Raising a lower bound with many small moment matrices: one C=O bond and two lone pairs of malonaldehyde enol

Malonaldehyde enol (C₃H₄O₂, SMILES O=C/C=C\O, with its heavy atoms numbered from the left). It lies in the xy plane. Bond lengths in Å: O1–C2 1.21. We keep 8 electrons in 6 atom-centred combinations of RHF/6-31G orbitals, and freeze the other 30. They are 1 = sp(O1→C2), 2 = sp(C2→O1), 3 = sp(O1), 4 = pz(O1), 5 = pz(C2), 6 = p(O1).

Let a_p and b_p remove an up and a down electron from orbital p, and E_pq = a_p†a_q + b_p†b_q. Then H = Σ h_pq E_pq + ½ Σ (pq|rs) (E_pq E_rs − δ_qr E_ps) is defined by these rounded integrals, with h_pq = h_qp and (pq|rs) = (qp|rs) = (rs|pq). Any others are set to zero. That can drop small repulsion integrals, apart from their mean field, which we add to h. With that and the rounding, this H is only a model of the active space. Energies are in millihartree.
h11 = −5791, h22 = −3788, h33 = −5262, h44 = −5039, h55 = −3036, h66 = −4964, h12 = −740, h13 = −299, h16 = 1, h23 = −176, h26 = 6, h45 = −114
(11|11) = 1136, (11|22) = 607, (11|33) = 712, (11|44) = 816, (11|55) = 430, (11|66) = 795, (22|22) = 792, (22|33) = 409, (22|44) = 463, (22|55) = 611, (22|66) = 467, (33|33) = 880, (33|44) = 742, (33|55) = 316, (33|66) = 716, (44|44) = 799, (44|55) = 360, (44|66) = 698, (55|55) = 610, (55|66) = 356, (66|66) = 752
(12|12) = 18, (13|13) = 31, (14|14) = 90, (15|15) = 2, (16|16) = 88, (23|23) = 24, (24|24) = 7, (25|25) = 74, (26|26) = 13, (34|34) = 116, (35|35) = 3, (36|36) = 108, (45|45) = 5, (46|46) = 38, (56|56) = 2
(11|12) = 18, (11|13) = 51, (11|23) = −9, (11|26) = −2, (11|45) = −8, (22|12) = 45, (22|13) = 23, (22|23) = −80, (22|26) = −3, (33|12) = −19, (33|13) = −28, (33|23) = 57, (33|45) = −18, (44|12) = −2, (44|13) = 33, (44|23) = 22, (44|45) = −12, (55|12) = 16, (55|13) = 19, (55|23) = −58, (55|45) = −7, (66|13) = 33, (66|23) = 19, (66|45) = −10
(12|13) = 5, (12|23) = −10, (12|45) = 6, (13|23) = −12, (14|15) = 3, (14|24) = 8, (14|25) = 23, (14|34) = 60, (14|35) = −6, (15|24) = 3, (15|25) = 4, (16|26) = 12, (16|36) = 57, (24|25) = 12, (24|34) = 14, (24|35) = −2, (25|34) = 15, (25|35) = −13, (26|36) = 15, (34|35) = −9

E₀ is the lowest energy of this finite-basis H for 8 electrons with total spin 0. ⟨H⟩ is linear in the moments γ_pq = ⟨E_pq⟩ and Γ(pq|rs) = ⟨E_pq E_rs⟩ − δ_qr γ_ps, the spin-free one- and two-electron reduced density matrices (RDMs). As H is real, we can take the state to be real, with γ_pq = γ_qp and Γ(pq|rs) = Γ(rs|pq) = Γ(qp|sr). Minimizing ⟨H⟩ over all values of the moments that meet a chosen set of necessary conditions is a semidefinite program, and gives a lower bound (the variational 2-RDM method, or bootstrap).

Our operators are the excitations E_pq, the triplet excitations M_pq = √6 b_p†a_q, the singlet pairs S_pq = b_q a_p + b_p a_q, the triplet pairs T_pq = √6 a_q a_p, the hole pairs S† and T†, and c_p = √2 a_p and c†. The square roots only clear fractions. Averaging a state over all directions of its spin leaves γ and Γ unchanged, so we always do so, for trial states too. Then γ and Γ determine the averages of our operators' products. Normal ordering gives
⟨E_pq†E_rs⟩ = δ_pr γ_qs + Γ(qp|rs)
⟨M_pq†M_rs⟩ = 3δ_pr γ_qs − Γ(qp|rs) − 2Γ(qs|rp)

The N-representability conditions that we impose are:
- Sum rules, two for the number of electrons and one for the total spin: Σ γ_pp = 8, Σ_r Γ(pq|rr) = 7γ_pq and Σ_r Γ(pr|rq) = −2γ_pq.
- Box bounds: 0 ≤ γ_pp ≤ 2, 0 ≤ Γ(pp|qq) ≤ 4, and any other γ is within ±1 and Γ within ±2.
- ⟨A†A⟩ ≥ 0 for each single operator A above.
- The square O†O has ⟨O†O⟩ ≥ 0 for every real combination O of the operators in a chosen basis, so that their moment matrix ⟨A†B⟩ is positive semidefinite. It has a block for each type of operator, and the constant 1 counts as type E. Complete blocks give the P (S, T), Q (S†, T†) and G (E, M) conditions.

This H is small enough to diagonalize, so we do that first. To make a trial state, we take the main kets of the exact lowest state, and optimize and round their amplitudes. This trial state, which we don't normalize, gives an upper bound. In its kets, pq creates the singlet pair a_p†b_q† + a_q†b_p†, and pp creates a_p†b_p†.
ψ = 100|11 33 45 66⟩ + 90|12 33 44 66⟩ + 87|12 33 45 66⟩ + 86|11 33 44 66⟩ + 74|22 33 44 66⟩ + 55|11 33 55 66⟩ + 54|22 33 45 66⟩ + 36|12 33 55 66⟩ + 19|22 33 55 66⟩ − 6|11 23 44 66⟩ + 6|14 25 33 66⟩ − 5|11 22 33 66⟩ − 5|11 44 55 66⟩ − 3|11 22 44 66⟩ + 3|11 23 55 66⟩ − 3|12 44 55 66⟩ − 3|13 22 45 66⟩ − 3|13 22 55 66⟩ − 2|11 22 45 66⟩
Its energy is U ≈ −23597.588, and its correlation energy, counted from the determinant of its most occupied natural orbitals, is 62. The orbitals hold 1.21, 0.79, 2.00, 1.26, 0.74 and 2.00 electrons. By the gap we mean U minus the lower bound, and by a gain or loss a rise or fall of the lower bound. We also solve with complete blocks beforehand, and use that bound and E₀ to judge our progress and decide when to stop.

We start with these operators in the basis:
Complete blocks: S, S†, T, T†
The bound is then −23717.1.

Small matrices are cheaper than large ones, so instead of enlarging that basis we now choose small sets of operators of one type, and require each set's own moment matrix to be positive semidefinite. Sets may overlap. A step can start a new set, extend one, or merge two, and its cost is the number of new entries below the diagonal. At each step we look for moves that would rule out the current minimizer, and shortlist them by cheap estimates that use ψ. We try each candidate by solving again, and keep the one that gains most for its cost. Those that we show or work through are picked afterwards: the best of each sort of move, and a random sample of the others. Choices are made before rounding, and ties or very near ties are broken arbitrarily. Gains, losses and computed bounds follow from the rounded gaps, so a very small gain or loss shows as zero. Moments, matrix entries, weights and other diagnostics are each rounded from unrounded values, so they can disagree in the last digits, or show as zero when small. Numbers are computed in floating point unless they are called proved. Proved bounds are rounded outwards, and the windows between them come from the printed numbers, as do percentages. By the minimizer we mean the optimal moments, taken near their analytic centre if they aren't unique.

Step 1, showing only what we keep:
step | gap | choice | cost | gain
1 | 119.5 | start {E22, E44, E45} | 3 | 35.2

The dual solution is a certificate: it writes ⟨H⟩ as the bound plus nonnegative terms, such as weighted squares. A term's slack is its value in ψ, so the slacks add up to the gap and show where the bound, or ψ, falls short. In a tight certificate, an operator's square can therefore have a large weight only if the operator nearly annihilates ψ. A certificate's split into squares isn't unique, so squares that we quote in different places can come from different splits.

Step 2. The gap is 84.3. We try 18 candidates, and show 8.
Terms with most slack, taking at most one from each block: the square of E44 − 0.81 E22 − 0.64 E45 with weight 101 has 22; the square of T14† + 0.64 T15† − 0.6 T34† + 0.58 T25† + … with weight 85 has 18; the square of S11† + 0.79 S12† + 0.39 S22† + 0.36 S33† + … with weight 109 has 12.
candidate | a violated O | ⟨O†O⟩ | in ψ | cost | gain
add E12 to {E22, E44, E45} | E22 − E44 + 0.6 E12 | −0.12 | 0.30 | 3 | 11.6
add E21 to {E22, E44, E45} | E22 − 0.7 E44 + 0.4 E45 − 0.3 E21 | −0.053 | 0.12 | 3 | 7.8
add E31 to {E22, E44, E45} | E31 − 0.8 E44 + 0.7 E22 + 0.5 E45 | −0.12 | 0.15 | 3 | 11.2
add E55 to {E22, E44, E45} | E44 − 0.7 E22 − 0.6 E45 − 0.3 E55 | −0.095 | 0.23 | 3 | 8.4
start {E11, E12, E55} | E11 − 0.8 E55 − 0.6 E12 | −0.28 | 0.20 | 3 | 22.4
start {E11, E32, E55} | E32 − 0.8 E55 + 0.5 E11 | −0.18 | 0.23 | 3 | 12.5
start {E41, E42, E43} | E42 − 0.5 E41 − 0.1 E43 | −0.017 | 0.055 | 3 | 1.5
start {E61, E62} | E62 − 0.4 E61 | −0.011 | 0 | 1 | 0.1
We start {E11, E12, E55}.

Step 3. The gap is 61.9. We try 20 candidates, and show 7.
Terms with most slack: the square of E11 − 0.78 E12 − 0.59 E55 with weight 168 has 14; the square of E44 − 0.76 E45 − 0.62 E22 with weight 89 has 11; the square of T34† − 0.61 T14† + 0.59 T35† − 0.22 T24† + … with weight 84 has 8.
The off-diagonal moments that lower the minimizer's energy most, relative to ψ, are γ13 = 0.08 (0.00 in ψ; coefficient −598 in ⟨H⟩, counting every term with this moment), Γ(14|43) = −0.13 (−0.01 in ψ; coefficient 120 in ⟨H⟩) and Γ(23|55) = 0.11 (0.02 in ψ; coefficient −116 in ⟨H⟩).
The minimizer has Γ(11|22) = 0.663 (0.53 in ψ), Γ(11|12) = 0.562 (0.594 in ψ; coefficient 36 in ⟨H⟩), γ11 = 1.19, γ12 = 0.936, γ22 = 0.834, Γ(11|11) = 0.62 and Γ(12|21) = 0.55. For O = M12 − 0.6 M11,
⟨O†O⟩ = [3γ22 − 2Γ(11|22) − Γ(12|21)] + 0.36[3γ11 − 3Γ(11|11)] − 1.2[3γ12 − 3Γ(11|12)] = 0.626 + 0.616 − 1.346 = −0.104, against 0.035 in ψ.
candidate | a violated O | ⟨O†O⟩ | in ψ | cost | gain
add E12 to {E22, E44, E45} | E44 − 0.7 E22 − 0.5 E45 − 0.3 E12 | −0.053 | 0.082 | 3 | 5.2
add E21 to {E22, E44, E45} | E22 − 0.9 E44 + 0.6 E45 − 0.4 E21 | −0.063 | 0.10 | 3 | 5.2
add E31 to {E22, E44, E45} | E31 − 0.8 E44 + 0.5 E22 + 0.5 E45 | −0.12 | 0.10 | 3 | 11.9
add E31 to {E11, E12, E55} | E31 − 0.9 E11 + 0.6 E55 + 0.5 E12 | −0.11 | 0.14 | 3 | 12.1
add E32 to {E11, E12, E55} | E32 − 0.5 E55 + 0.4 E11 | −0.10 | 0.12 | 3 | 11.8
add E54 to {E11, E12, E55} | E55 − 0.9 E11 + 0.6 E12 − 0.4 E54 | −0.068 | 0.092 | 3 | 9.0
start {M11, M12} | M12 − 0.6 M11 | −0.10 | 0.035 | 1 | 7.3
We start {M11, M12}.

Step 4. The gap is 54.6. We try 22 candidates, and show 5.
Slack in each block or other part of the certificate, leaving out any that rounds to zero: E 25, M 3, S 7, S† 10, T† 10.
candidate | a violated O | ⟨O†O⟩ | in ψ | cost | gain
add E31 to {E22, E44, E45} | E31 − 0.9 E44 + 0.5 E22 + 0.5 E45 | −0.10 | 0.16 | 3 | 11.4
add E55 to {E22, E44, E45} | E44 − 0.8 E45 − 0.4 E22 − 0.3 E55 | −0.047 | 0.083 | 3 | 4.4
add E23 to {E11, E12, E55} | E11 − 0.8 E12 − 0.6 E55 + 0.2 E23 | −0.042 | 0.12 | 3 | 7.4
add E54 to {E11, E12, E55} | E55 − 0.9 E11 + 0.7 E12 − 0.4 E54 | −0.078 | 0.061 | 3 | 10.4
start {E22, E32, E44} | E32 − 0.4 E22 + 0.4 E44 | −0.056 | 0.12 | 3 | 5.0
We add E31 to {E22, E44, E45}.

Step 5. The gap is 43.2. We try 20 candidates, and show 8.
Terms with most slack: the square of E31 − 0.76 E44 + 0.53 E45 + 0.44 E22 with weight 155 has 11; the square of E11 − 0.88 E12 − 0.49 E55 with weight 219 has 11.
candidate | a violated O | ⟨O†O⟩ | in ψ | cost | gain
merge {E11, E12, E55} and {E22, E31, E44, E45} | E44 − 0.8 E31 − 0.7 E45 − 0.4 E22 − 0.3 E55 | −0.071 | 0.10 | 12 | 15.2
add E13 to {E11, E12, E55} | E11 − 0.9 E12 − 0.5 E55 − 0.2 E13 | −0.031 | 0.068 | 3 | 4.2
add E54 to {E11, E12, E55} | E11 − E55 − 0.8 E12 + 0.3 E54 | −0.050 | 0.073 | 3 | 5.1
add the constant to {E22, E31, E44, E45} | E44 − 0.9 E31 − 0.6 E45 − 0.4 E22 − 0.4 | −0.029 | 0.057 | 4 | 3.4
add E12 to {E22, E31, E44, E45} | E44 − 0.8 E31 − 0.6 E22 − 0.4 E12 − 0.4 E45 | −0.062 | 0.062 | 4 | 6.7
add E13 to {E22, E31, E44, E45} | E31 − 0.9 E44 + 0.7 E45 + 0.5 E22 + 0.2 E13 | −0.032 | 0.10 | 4 | 2.7
add E23 to {E22, E31, E44, E45} | E31 − 0.9 E44 + 0.6 E45 + 0.5 E22 − 0.2 E23 | −0.026 | 0.14 | 4 | 2.5
start {M44, M45} | M45 − 0.4 M44 | −0.036 | 0.021 | 1 | 0.6
We add E54 to {E11, E12, E55}.

Step 6. The gap is 38.1. We try 23 candidates, and show 7.
Slack by part: single operators 0.1, E 17.8, M 2.9, S 4.7, S† 9.0, T† 3.6.
Off the diagonal, the energy is lowered most by γ13 = 0.04 (0.00 in ψ; coefficient −598 in ⟨H⟩), Γ(14|43) = −0.06 (−0.01 in ψ; coefficient 120 in ⟨H⟩), Γ(16|63) = −0.04 (0.00 in ψ; coefficient 114 in ⟨H⟩) and Γ(22|23) = 0.040 (0.014 in ψ; coefficient −160 in ⟨H⟩).
candidate | a violated O | ⟨O†O⟩ | in ψ | cost | gain
merge {E22, E31, E44, E45} and {E11, E12, E54, E55} | E55 + 0.7 E45 − 0.6 E44 − 0.5 E11 − 0.3 E54 + 0.12 E12 | −0.073 | 0.054 | 16 | 21.9
add E12 to {E22, E31, E44, E45} | E44 − 0.6 E22 − 0.6 E45 − 0.3 E12 | −0.034 | 0.051 | 4 | 7.6
add E13 to {E22, E31, E44, E45} | E44 − 0.9 E31 − 0.8 E45 − 0.5 E22 − 0.2 E13 | −0.032 | 0.11 | 4 | 2.3
add E45 to {E11, E12, E54, E55} | E11 − 0.9 E55 − 0.7 E12 + 0.23 E54 − 0.15 E45 | −0.0086 | 0.053 | 4 | 1.5
start {M44, M54} | M44 + M54 | −0.030 | 0.057 | 1 | 0.2
start {M45, M54} | M45 + 0.4 M54 | −0.020 | 0.044 | 1 | 0.3
start {M45, M55} | M45 + 0.4 M55 | −0.019 | 0.021 | 1 | 0.2
We add E12 to {E22, E31, E44, E45}.

Step 7. The gap is 30.5. We try 22 candidates, and show 6.
Terms with most slack: the square of E11 − 0.86 E12 − 0.77 E55 + 0.25 E54 with weight 174 has 7; the square of E44 − 0.92 E31 − 0.59 E22 − 0.52 E45 + … with weight 131 has 6; the square of M12 − 0.65 M11 with weight 115 has 2.8.
The minimizer has Γ(44|55) = 0.65 (0.61 in ψ). For A = M45 and B = M44,
⟨A†A⟩ = 3γ55 − 2Γ(44|55) − Γ(45|54) = 0.392
⟨A†B⟩ = 3γ45 − 3Γ(44|45) = 0.870, ⟨B†B⟩ = 3γ44 − 3Γ(44|44) = 1.83
So O = A − 0.5B has ⟨O†O⟩ = −0.021, against 0.016 in ψ.
candidate | a violated O | ⟨O†O⟩ | in ψ | cost | gain
merge {E11, E12, E54, E55} and {E12, E22, E31, E44, E45} | E44 − 0.8 E45 − 0.8 E55 + 0.5 E54 − 0.4 E22 − 0.2 E31 | −0.090 | 0.026 | 12 | 14.3
add E11 to {E12, E22, E31, E44, E45} | E12 + 0.9 E31 − 0.6 E11 + 0.5 E22 − 0.5 E44 | −0.036 | 0.032 | 5 | 3.6
add E23 to {E12, E22, E31, E44, E45} | E44 − 0.9 E31 − 0.6 E22 − 0.5 E45 − 0.3 E12 + 0.1 E23 | −0.015 | 0.053 | 5 | 1.6
add E54 to {E12, E22, E31, E44, E45} | E44 − 0.8 E22 − 0.6 E12 − 0.3 E45 + 0.24 E54 | −0.030 | 0.020 | 5 | 6.3
start {M22, M45, M55} | M45 + 0.5 M55 − 0.04 M22 | −0.014 | 0.014 | 3 | 0.2
start {M44, M45} | M45 − 0.5 M44 | −0.021 | 0.016 | 1 | 0.4
We add E54 to {E12, E22, E31, E44, E45}.

Step 8. The gap is 24.19. We try 19 candidates, and show 8.
Slack by part: E 7.9, M 2.1, S 4.0, S† 7.6, T† 2.6.
Off the diagonal, the energy is lowered most by γ13 = 0.019 (0.001 in ψ; coefficient −598 in ⟨H⟩), Γ(22|23) = 0.033 (0.014 in ψ; coefficient −160 in ⟨H⟩), Γ(16|16) = −0.033 (0.000 in ψ; coefficient 88 in ⟨H⟩) and Γ(14|43) = −0.032 (−0.009 in ψ; coefficient 120 in ⟨H⟩).
The minimizer has Γ(44|55) = 0.67 (0.61 in ψ). For A = M45 and B = M44,
⟨A†A⟩ = 3γ55 − 2Γ(44|55) − Γ(45|54) = 0.324
⟨A†B⟩ = 3γ45 − 3Γ(44|45) = 0.804, ⟨B†B⟩ = 3γ44 − 3Γ(44|44) = 1.84
So O = A − 0.4B has ⟨O†O⟩ = −0.025, against 0.021 in ψ.
candidate | a violated O | ⟨O†O⟩ | in ψ | cost | gain
merge {E11, E12, E54, E55} and {E12, E22, E31, E44, E45, E54} | E44 − 0.9 E55 − 0.8 E45 + 0.5 E54 − 0.4 E22 − 0.2 E31 | −0.071 | 0.022 | 8 | 7.95
add E45 to {E11, E12, E54, E55} | E11 − 0.8 E55 − 0.74 E12 + 0.2 E54 − 0.14 E45 | −0.0085 | 0.041 | 4 | 1.16
add E55 to {E12, E22, E31, E44, E45, E54} | E44 − 0.9 E55 − 0.8 E45 + 0.5 E54 − 0.4 E22 | −0.068 | 0.022 | 6 | 3.24
add E66 to {E12, E22, E31, E44, E45, E54} | E22 + 0.9 E12 − 0.67 E66 − 0.3 E44 | −0.011 | 0.026 | 6 | 1.04
add M13 to {M11, M12} | M12 − 0.63 M11 − 0.06 M13 | −0.0082 | 0.029 | 2 | 0.43
add M23 to {M11, M12} | M12 − 0.63 M11 + 0.05 M23 | −0.0085 | 0.029 | 2 | 0.46
start {M44, M45} | M45 − 0.4 M44 | −0.025 | 0.021 | 1 | 0.59
start {M45, M54} | M45 + 0.4 M54 | −0.021 | 0.044 | 1 | 0.35
We merge {E11, E12, E54, E55} and {E12, E22, E31, E44, E45, E54}.

Step 9. The gap is 16.24. We try 18 candidates, and show 7.
Slack by part: E 5.2, M 0.1, S 2.7, S† 5.5, T† 2.7.
Off the diagonal, the energy is lowered most by γ13 = 0.021 (0.001 in ψ; coefficient −598 in ⟨H⟩), Γ(23|33) = −0.017 (0.006 in ψ; coefficient 114 in ⟨H⟩) and Γ(16|63) = −0.021 (−0.001 in ψ; coefficient 114 in ⟨H⟩).
The minimizer has Γ(11|22) = 0.57 (0.53 in ψ) and Γ(12|21) = 0.557 (0.522 in ψ; coefficient 18 in ⟨H⟩). For A = M12, B = M11 and C = M45,
⟨A†A⟩ = 3γ22 − 2Γ(11|22) − Γ(12|21) = 0.7230
⟨A†B⟩ = 3γ12 − 3Γ(11|12) = 1.1021, ⟨B†B⟩ = 3γ11 − 3Γ(11|11) = 1.680
⟨A†C⟩ = −Γ(12|54) − 2Γ(14|52) = −0.089, ⟨B†C⟩ = −Γ(11|45) − 2Γ(14|51) = −0.049, ⟨C†C⟩ = 3γ55 − 2Γ(44|55) − Γ(45|54) = 0.38
So O = A − 0.65B + 0.1C has ⟨O†O⟩ = −0.0076, against 0.021 in ψ.
candidate | a violated O | ⟨O†O⟩ | in ψ | cost | gain
add E21 to {E11, E12, E22, E31, E44, E45, E54, E55} | E11 − 0.9 E12 − 0.8 E22 + 0.6 E21 − 0.4 E55 | −0.040 | 0.010 | 8 | 4.93
add E23 to {E11, E12, E22, E31, E44, E45, E54, E55} | E55 + 0.8 E45 − 0.6 E44 − 0.37 E54 − 0.3 E11 − 0.1 E23 | −0.0055 | 0.0082 | 8 | 1.36
add E32 to {E11, E12, E22, E31, E44, E45, E54, E55} | E32 − 0.4 E31 + 0.3 E45 − 0.22 E44 + 0.2 E55 − 0.12 E54 | −0.0029 | 0.0037 | 8 | 0.19
add M44 to {M11, M12} | M12 − 0.66 M11 + 0.06 M44 | −0.0067 | 0.022 | 2 | 0.09
add M45 to {M11, M12} | M12 − 0.65 M11 + 0.1 M45 | −0.0076 | 0.021 | 2 | 0.15
start {E16, E62} | E62 − 0.04 E16 | −0.0013 | 0.0013 | 1 | 0.10
start {E42, E51, E52} | E52 + 0.6 E42 − 0.44 E51 | −0.0083 | 0.0047 | 3 | 0.45
We add E21 to {E11, E12, E22, E31, E44, E45, E54, E55}.

Step 10. The gap is 11.31. We try 18 candidates, and show 8.
Slack by part: E 2.5, S 2.9, S† 3.7, T† 2.2.
Terms with most slack: the square of E12 + 0.98 E22 − 0.9 E11 + 0.87 E31 + … with weight 109 has 2.2; the square of S33† + 0.69 S11† + 0.69 S66† + 0.67 S13† + … with weight 86 has 1.4; the square of S24 − 0.88 S14 + 0.63 S25 − 0.45 S15 + … with weight 65 has 1.3.
candidate | a violated O | ⟨O†O⟩ | in ψ | cost | gain
add E23 to {E11, E12, E21, E22, E31, E44, E45, E54, E55} | E44 − 0.9 E45 − 0.8 E55 + 0.46 E54 − 0.3 E22 + 0.1 E23 | −0.013 | 0.0091 | 9 | 2.56
start {E16, E62} | E62 − 0.04 E16 | −0.0011 | 0.0013 | 1 | 0.14
start {E26, E62} | E62 + 0.03 E26 | −0.00085 | 0.0011 | 1 | 0.11
start {E41, E42, E51} | E41 − 0.8 E42 + 0.3 E51 | −0.011 | 0.0040 | 3 | 0.75
start {E41, E52} | E41 + 0.94 E52 | −0.0034 | 0.019 | 1 | 0.04
start {M12, M44, M45} | M45 − 0.5 M44 + 0.07 M12 | −0.0062 | 0.014 | 3 | 0.06
start {M44, M55} | M44 + M55 | −0.023 | 0.010 | 1 | 0.20
start {M45, M55} | M45 + 0.47 M55 | −0.0039 | 0.013 | 1 | 0.01
We add E23 to {E11, E12, E21, E22, E31, E44, E45, E54, E55}.

Step 11. The gap is 8.75. We try 18 candidates, and show 5.
Off the diagonal, the energy is lowered most by γ13 = 0.006 (0.001 in ψ; coefficient −598 in ⟨H⟩), Γ(16|16) = −0.020 (0.000 in ψ; coefficient 88 in ⟨H⟩) and Γ(14|14) = −0.023 (−0.008 in ψ; coefficient 90 in ⟨H⟩).
The minimizer has Γ(12|21) = 0.540 (0.522 in ψ; coefficient 18 in ⟨H⟩) and Γ(11|22) = 0.548 (0.532 in ψ). For A = M11 and B = M22,
⟨A†A⟩ = 3γ11 − 3Γ(11|11) = 1.621
⟨A†B⟩ = −Γ(11|22) − 2Γ(12|21) = −1.6275, ⟨B†B⟩ = 3γ22 − 3Γ(22|22) = 1.622
So O = A + B has ⟨O†O⟩ = −0.012, against 0.014 in ψ.
candidate | a violated O | ⟨O†O⟩ | in ψ | cost | gain
add E33 to {E11, E12, E21, E22, E23, E31, E44, E45, E54, E55} | (no short one found with round coefficients and a sizeable violation) | – | – | 10 | 0.14
add M22 to {M11, M12} | M11 + M22 | −0.012 | 0.014 | 2 | 0.13
start {E14, E25} | E25 + 0.95 E14 | −0.0027 | 0.017 | 1 | 0.03
start {E35, E43} | E35 − 0.06 E43 | −0.00030 | 0.0016 | 1 | 0.01
start {E41, E42, E51} | E41 − 0.8 E42 + 0.3 E51 | −0.012 | 0.0040 | 3 | 0.86
We start {E41, E42, E51}.

Step 12. The gap is 7.89. We try 18 candidates, and show 6.
Slack by part: E 1.5, S 1.7, S† 3.1, T† 1.6.
Terms with most slack: the square of S13† + 0.99 S33† + 0.79 S11† + 0.78 S66† + … with weight 76 has 1.1; the square of E12 − 0.99 E11 + 0.92 E22 + 0.85 E55 + … with weight 114 has 0.8.
The minimizer has Γ(25|52) = −0.318 (−0.295 in ψ; coefficient 74 in ⟨H⟩) and Γ(24|52) = −0.372 (−0.360 in ψ; coefficient 24 in ⟨H⟩). For A = E52, B = E42 and C = E51,
⟨A†A⟩ = γ22 + Γ(25|52) = 0.4773
⟨A†B⟩ = Γ(24|52) = −0.3717, ⟨B†B⟩ = γ22 + Γ(24|42) = 0.317
⟨A†C⟩ = γ12 + Γ(15|52) = 0.5939, ⟨B†C⟩ = Γ(15|42) = −0.417, ⟨C†C⟩ = γ11 + Γ(15|51) = 0.775
So O = A + 0.5B − 0.5C has ⟨O†O⟩ = −0.0068, against 0.0037 in ψ.
candidate | a violated O | ⟨O†O⟩ | in ψ | cost | gain
add E33 to {E11, E12, E21, E22, E23, E31, E44, E45, E54, E55} | (no short one found with round coefficients and a sizeable violation) | – | – | 10 | 0.07
add E15 to {E41, E42, E51} | E41 − 0.86 E42 + 0.22 E51 + 0.05 E15 | −0.00094 | 0.0032 | 3 | 0.07
add E25 to {E41, E42, E51} | E41 − 0.9 E42 + 0.2 E51 − 0.1 E25 | −0.0030 | 0.0046 | 3 | 0.23
add E52 to {E41, E42, E51} | E52 + 0.5 E42 − 0.5 E51 | −0.0068 | 0.0037 | 3 | 0.34
add M22 to {M11, M12} | M11 + M22 | −0.0035 | 0.014 | 2 | 0.01
start {E14, E15, E24} | E14 − 0.5 E15 + 0.5 E24 | −0.0078 | 0.0015 | 3 | 0.45
We start {E14, E15, E24}.

Step 13. The gap is 7.44. We try 19 candidates, and show 5.
candidate | a violated O | ⟨O†O⟩ | in ψ | cost | gain
merge {E41, E42, E51} and {E14, E15, E24} | E14 − 0.6 E42 + 0.5 E24 + 0.5 E41 − 0.45 E15 | −0.0075 | 0.0058 | 9 | 0.52
add E25 to {E41, E42, E51} | E41 − 0.8 E42 + 0.23 E51 − 0.08 E25 | −0.0025 | 0.0057 | 3 | 0.20
add E51 to {E14, E15, E24} | E14 − 0.5 E15 + 0.5 E24 − 0.03 E51 | −0.00060 | 0.0022 | 3 | 0.05
start {E16, E62} | E62 − 0.04 E16 | −0.0011 | 0.0013 | 1 | 0.07
start {E61, E62} | E62 − 0.7 E61 | −0.0013 | 0 | 1 | 0.05
We start {E16, E62}.

Step 14. The gap is 7.37. We try 19 candidates, and show 7.
The minimizer has Γ(25|52) = −0.318 (−0.295 in ψ; coefficient 74 in ⟨H⟩). For A = E52, B = E41 and C = E51,
⟨A†A⟩ = γ22 + Γ(25|52) = 0.4775
⟨A†B⟩ = Γ(14|52) = −0.4468, ⟨B†B⟩ = γ11 + Γ(14|41) = 0.4286
⟨A†C⟩ = γ12 + Γ(15|52) = 0.5946, ⟨B†C⟩ = Γ(14|51) = −0.5340, ⟨C†C⟩ = γ11 + Γ(15|51) = 0.776
So O = A + 0.6B − 0.34C has ⟨O†O⟩ = −0.0011, against 0.0043 in ψ.
candidate | a violated O | ⟨O†O⟩ | in ψ | cost | gain
merge {E41, E42, E51} and {E14, E15, E24} | E14 + 0.6 E41 − 0.6 E42 + 0.5 E24 − 0.45 E15 | −0.0075 | 0.012 | 9 | 0.52
add E14 to {E41, E42, E51} | E41 − 0.84 E42 + 0.23 E51 + 0.06 E14 | −0.0020 | 0.0037 | 3 | 0.14
add E25 to {E41, E42, E51} | E41 − 0.84 E42 + 0.23 E51 − 0.1 E25 | −0.0031 | 0.0048 | 3 | 0.20
add E34 to {E41, E42, E51} | E41 − 0.9 E42 − 0.6 E34 + 0.2 E51 | −0.0013 | 0.0034 | 3 | 0.07
add E52 to {E41, E42, E51} | E52 + 0.6 E41 − 0.34 E51 | −0.0011 | 0.0043 | 3 | 0.03
add E53 to {E41, E42, E51} | E41 − 0.84 E42 + 0.23 E51 − 0.03 E53 | −0.0014 | 0.0033 | 3 | 0.09
start {E61, E62} | E61 − 0.7 E62 | −0.0010 | 0 | 1 | 0.04
We add E25 to {E41, E42, E51}.

Step 15. The gap is 7.17. We try 19 candidates, and show 7.
For A = E61 and B = E62,
⟨A†A⟩ = γ11 + Γ(16|61) = 0
⟨A†B⟩ = γ12 + Γ(16|62) = 0.0010, ⟨B†B⟩ = γ22 + Γ(26|62) = 0.0009
So O = A − 0.7B has ⟨O†O⟩ = −0.0010, against 0 in ψ.
candidate | a violated O | ⟨O†O⟩ | in ψ | cost | gain
merge {E14, E15, E24} and {E25, E41, E42, E51} | E41 − 0.8 E42 − 0.7 E15 − 0.7 E25 + 0.2 E51 | −0.011 | 0.017 | 12 | 0.75
add E25 to {E14, E15, E24} | E14 + 0.6 E25 + 0.37 E24 | −0.0010 | 0.0016 | 3 | 0.05
add E35 to {E14, E15, E24} | E14 − 0.6 E35 − 0.5 E15 + 0.46 E24 | −0.0016 | 0.0032 | 3 | 0.11
add E15 to {E25, E41, E42, E51} | E41 − 0.8 E42 − 0.7 E15 − 0.7 E25 + 0.2 E51 | −0.011 | 0.017 | 4 | 0.53
add E52 to {E25, E41, E42, E51} | E52 + 0.6 E41 − 0.36 E51 | −0.0010 | 0.0039 | 4 | 0.03
start {E41, E51, E52} | E52 + 0.6 E41 − 0.36 E51 | −0.0010 | 0.0039 | 3 | 0.02
start {E61, E62} | E61 − 0.7 E62 | −0.0010 | 0 | 1 | 0.05
We add E15 to {E25, E41, E42, E51}.

Steps 16 to 21, showing only what we keep:
step | gap | choice | cost | gain
16 | 6.64 | add E61 to {E16, E62} | 2 | 0.09
17 | 6.55 | add E35 to {E14, E15, E24} | 3 | 0.11
18 | 6.44 | add E24 to {E15, E25, E41, E42, E51} | 5 | 0.15
19 | 6.29 | add E43 to {E14, E15, E24, E35} | 4 | 0.09
20 | 6.20 | add E32 to {E11, E12, E21, E22, E23, E31, E44, E45, E54, E55} | 10 | 0.21
21 | 5.99 | add E52 to {E15, E24, E25, E41, E42, E51} | 6 | 0.09

We stop here to keep the program small. We end with 5 sets and 90 entries, for which the bound is −23603.49 and the gap is 5.90:
set | loss if removed
E16, E61, E62 | 0.26
E14, E15, E24, E35, E43 | 0.23
E11, E12, E21, E22, E23, E31, E32, E44, E45, E54, E55 | 113.4
E15, E24, E25, E41, E42, E51, E52 | 1.76
M11, M12 | 0.00
Merging all the sets of each type would take 277 entries and leave a gap of 5.32.

Completing every block, which gives all of P, Q and G, would leave a gap of 2.963. Adding the T1 and T2 conditions as well, ⟨O†O + OO†⟩ ≥ 0 for every cubic O, would leave 1.112.

The sum-of-squares certificate for the conditions that we chose, rounded to rational numbers and verified in exact arithmetic, proves E₀ ≥ −23603.49. These are some of its main squares:
weight | operator | slack
191 | E12 − 0.96 E11 + 0.86 E22 − 0.57 E21 + … | 0.5
117 | S12† + 0.67 S11† + 0.5 S22† + 0.12 S23† + … | 0.2
94 | E44 − 0.8 E45 − 0.67 E55 + 0.4 E54 + … | 0.4
93 | E41 − 0.86 E42 − 0.33 E25 + 0.22 E51 + … | 0.4
83 | S12 − 0.72 S22 − 0.47 S11 + 0.12 S23 + … | 0.3
35 | T34† − 0.83 T15† + 0.73 T24† − 0.35 T25† + … | 0.3
The operator E12 − 0.8 E11 takes an electron from the antibonding combination of sp(C2→O1) and sp(O1→C2), φ2 − 0.8φ1 (where φ_p is orbital p), which holds only 0.018 electrons. So its square averages to only 0.039 in ψ, against 1.3 for E12 alone.
The operator S12† + 0.8 S22† puts an electron into the bonding combination of sp(O1→C2) and sp(C2→O1), φ1 + 0.8φ2, which already holds 1.98 electrons. So its square averages to only 0.024 in ψ, against 1.1 for S12† alone.
The operator E44 − 1.3 E45 takes an electron from the antibonding combination of pz(O1) and pz(C2), φ4 − 1.3φ5, which holds only 0.06 electrons. So its square averages to only 0.23 in ψ, against 1.9 for E44 alone.

With the trial state, we have proved −23603.49 ≤ E₀ ≤ −23597.58, a window of 5.91, or 10% of ψ's correlation energy. Our earlier diagonalization gave E₀ ≈ −23598.67, so the lower bound is off by 4.82 and the upper by 1.09.